Delsarte–Yudin bounds for 17 pure states on ℂP² with the Yukawa repulsion exp(−2r)/r

N = 17 pure states of a system with 3 levels act as classical particles. Unit vectors x and y have the distance r = √(1 − |⟨x,y⟩|²). The energy E sums exp(−2r)/r over all 136 pairs, and E₀ is its minimum.

Bounds are rounded outwards (lower ones down, upper ones up). Gaps come from the printed bounds.

Write exp(−2r)/r as f(t), with t = |⟨x,y⟩|². The zonal polynomials of ℂP² are P₁ = (3t − 1)/2, P₂ = (10t² − 8t + 1)/3, P₃ = (35t³ − 45t² + 15t − 1)/4, P₄ = (126t⁴ − 224t³ + 126t² − 24t + 1)/5, … By the addition theorem, each structure factor S_k = 1 + (2/17) Σ_pairs P_k(t) is a sum of squares. For h = Σ c_k P_k,
E = 144.5 c₀ − 8.5 h(1) + Σ_pairs (f − h) + 8.5 Σ_(k≥1) c_k S_k,
so E₀ ≥ 144.5 c₀ − 8.5 h(1) if h ≤ f and c₁, c₂, … ≥ 0.

Where should h touch f? The uniform moments are ⟨t^j⟩ = 1/3, 1/6, 1/10, … If S₁ to S_m vanished, a particle's 16 partners would have Σ t^j = 17⟨t^j⟩ − 1 = 14/3, 11/6, 7/10, … up to j = m. Rule m, the Gauss or Radau quadrature for these sums, puts w partners at each root t of a polynomial. As f's derivatives are nonnegative, its Hermite interpolant there is an h ≤ f. Each has c_k ≥ 0, and proves E₀ ≥ 8.5 Σ w f. The last column is the rule's own 1 + Σ w P_(m+1)(t), which no real configuration can make negative. All entries are calculated from the unrounded t and w.
m | polynomial | t (w) | f(t) | lower bound | S_(m+1)
1 | 24t − 7 | 7/24 (16) | 0.2207 | 30.01 | −1.6
2 | t(28t − 11) | 0 (4.12), 11/28 (11.88) | 0.1353, 0.2701 | 32.014 | 0.18
At m = 3, 80t² − 28t − 1 has a root outside (0, 1). Rule 2 has S₄ = 2.9, S₅ = −0.12, S₆ = 1.1, S₇ = 0.93, S₈ = 1.6.

For an explicit h of degree 2, round the nodes to 0, 0.4, 0.4 (doubled where h is tangent). Calculated unrounded and shown to 5 decimals, f's divided differences are
order 0: 0.13534, 0.27423, 0.27423
order 1: 0.34724, 0.58256
order 2: 0.58829
h = 0.13534 + 0.34724t + 0.58829t(t − 0.4)
= 0.13534 + 0.11193t + 0.58829t²
= 0.27069 + 0.38837 P₁ + 0.17649 P₂.
Here f − h = t(t − 0.4)² f⁽³⁾(ξ)/6 ≥ 0, h(1) = 0.83555 and E₀ ≥ 32.01.

Rule 2 violates S₅ ≥ 0. Linear programs go further, with h ≤ f proved in interval arithmetic.
degree | k > 2 held at S_k ≈ 0 | nearest shells t (w) with w ≥ 0.01, uncertified | lower bound | next S_k ≤ −0.002 (k ≤ 14) | seconds
5 | 5 | 0.005 (4.23), 0.395 (11.77) | 32.030 | – | 0.05

The best of 1000 numerical descents has, numerically, 3 kinds of site (9 + 6 + 2). Its pairs lie at t = 7×10⁻⁶ (×25), 0.029 (×9), 0.286 (×18), 0.305 (×6), 0.365 (×6), 0.390 (×18), 0.403 (×9), 0.423 (×36), 0.485 (×9), where f = 0.1353, 0.1414, 0.2185, 0.2263, 0.2549, 0.2684, 0.2762, 0.2883, 0.3315 (at the unrounded t). Its verified energy gives 32.030 ≤ E₀ ≤ 32.157. Random positions average 43.97, so the correlation energy (the amount that the upper bound saves) is 11.81. Relative to the correlation energy, the gap is 18% at degree 1, 1.2% at 2 and 1.1% at 5.

Of the remaining gap of 0.127, Σ (f − h) supplies 76.6% (all shares are uncertified, and from unrounded values). Here the trial's pairs are assigned to the relaxed optimum's nearest shell in t:
r | partners, relaxed | partners, trial | share of gap
0.778 | 11.8 | 12 | 75.2%
0.997 | 4.23 | 4 | 1.4%
The S_k supply 23.4%. Forbidding P_k at degree 5 adds the last column to the relative gap. A 0 means zero within the solvers' tolerance.
k | c_k | relaxed S_k | trial S_k | share of gap | loss
1 | 0.378 | 0 | 0.0021 | 5.5% | 100%
2 | 0.169 | 0 | 0.0041 | 4.6% | 17%
3 | 0 | 0.21 | 0.33 | 0% | 0
4 | 0 | 2.8 | 2.5 | 0% | 0
5 | 0.0154 | 0 | 0.13 | 13.3% | 0.13%

No slack term can exceed the gap, so a ground state has every r ≥ 0.53 (by interval bounds on the last f − h; the trial's least is 0.718) and S₁ ≤ 0.127/(8.5c₁) ≤ 0.040.